Energy bounds for the spin-1 Heisenberg chain with silver-mean bonds

An infinite chain has spins Sₙ of length 1 (ħ = 1). A bond of type A adds Sₙ·Sₙ₊₁ to H, and one of type B adds −Sₙ·Sₙ₊₁. Each site adds 0.5 (Sᶻₙ)². The letters are those of the infinite word that A → AAB, B → A generates. Bound the ground-state energy per site, e.

Bounds are rounded outwards (lower ones down, upper ones up). Gaps come from the printed bounds.

The word begins AABAABAAABAABAAABAABAABA. The letter counts transform by [[2, 1], [1, 0]], with leading eigenvalue 1 + √2, so A and B have frequencies √2/2 and (2 − √2)/2. Counting longer words in the substituted ones gives theirs likewise. Share each term equally among the windows of three spins that hold it. H is the sum of the windows' operators, so e is at least the mean of their lowest levels.

bonds | frequency | operator | lowest level
AA | −1 + √2 | 0.5 S₁·S₂ + 0.5 S₂·S₃ + (1/6) (Sᶻ₁)² + (1/6) (Sᶻ₂)² + (1/6) (Sᶻ₃)² | −1.2678
AB | (2 − √2)/2 | 0.5 S₁·S₂ − 0.5 S₂·S₃ + (1/6) (Sᶻ₁)² + (1/6) (Sᶻ₂)² + (1/6) (Sᶻ₃)² | −1.0995
BA | (2 − √2)/2 | −0.5 S₁·S₂ + 0.5 S₂·S₃ + (1/6) (Sᶻ₁)² + (1/6) (Sᶻ₂)² + (1/6) (Sᶻ₃)² | −1.0995

So e ≥ −1.1693.

On four spins equal shares give −1.1228. Shares may depend on the word, if they still add up along the chain. These optimized and rounded ones do better:

bonds | frequency | operator | lowest level
AAA | (−4 + 3√2)/2 | 0.3 S₁·S₂ + 0.4 S₂·S₃ + 0.3 S₃·S₄ + 0.1 (Sᶻ₁)² + 0.15 (Sᶻ₂)² + 0.15 (Sᶻ₃)² + 0.1 (Sᶻ₄)² | −1.2175
AAB | (2 − √2)/2 | 0.3 S₁·S₂ + 0.7 S₂·S₃ − 0.5 S₃·S₄ + 0.1 (Sᶻ₁)² + 0.25 (Sᶻ₂)² + 0.55 (Sᶻ₃)² − 0.15 (Sᶻ₄)² | −1.5630
ABA | (2 − √2)/2 | 0 | 0
BAA | (2 − √2)/2 | −0.5 S₁·S₂ + 0.7 S₂·S₃ + 0.3 S₃·S₄ − 0.15 (Sᶻ₁)² + 0.55 (Sᶻ₂)² + 0.25 (Sᶻ₃)² + 0.1 (Sᶻ₄)² | −1.5630

So e ≥ −1.0633.

From above, cut the chain into blocks in symmetrized ground states, so that cut bonds average to zero. For example, open blocks have ground energies −1.414 for A, −0.732 for B, −3.485 for AAA, −2.998 for AAB and −3.297 for ABA. Optimized cuts give e ≤ −0.623 for blocks of up to 2 spins, −0.821 for 4, −0.870 for 6, −0.908 for 8 and −0.930 for 10. With up to six, the main blocks are AABAA (30% of the spins), AAABA (30%) and BAAA (15%). After 8 substitutions A and B become blocks of 1393 and 577 spins that tile the chain with the frequencies of A and B. On them, matrix-product states of bond dimension 16 have energies of at most −1395.98 and −578.02, so the mean energy over the mean length gives e ≤ −1.002.

In the optimized lower bounds below, each window may pass to the next any operator on their common spins, which can beat the shares printed above. A gap is the distance to −1.002, as a fraction of that bound's depth below the infinite-temperature energy of 1/3.

spins | words | equal shares | gap | optimized | gap | time
3 | 3 | −1.1693 | 13% | −1.122 | 9.0% | 0.3 s
4 | 4 | −1.1228 | 9.0% | −1.056 | 4.0% | 0.8 s
5 | 5 | −1.090 | 6.6% | −1.031 | 2.2% | 4 s

Hence −1.031 ≤ e ≤ −1.002. The lower bound comes from the optimized windows of five spins in this table, by a separate certificate that is not printed.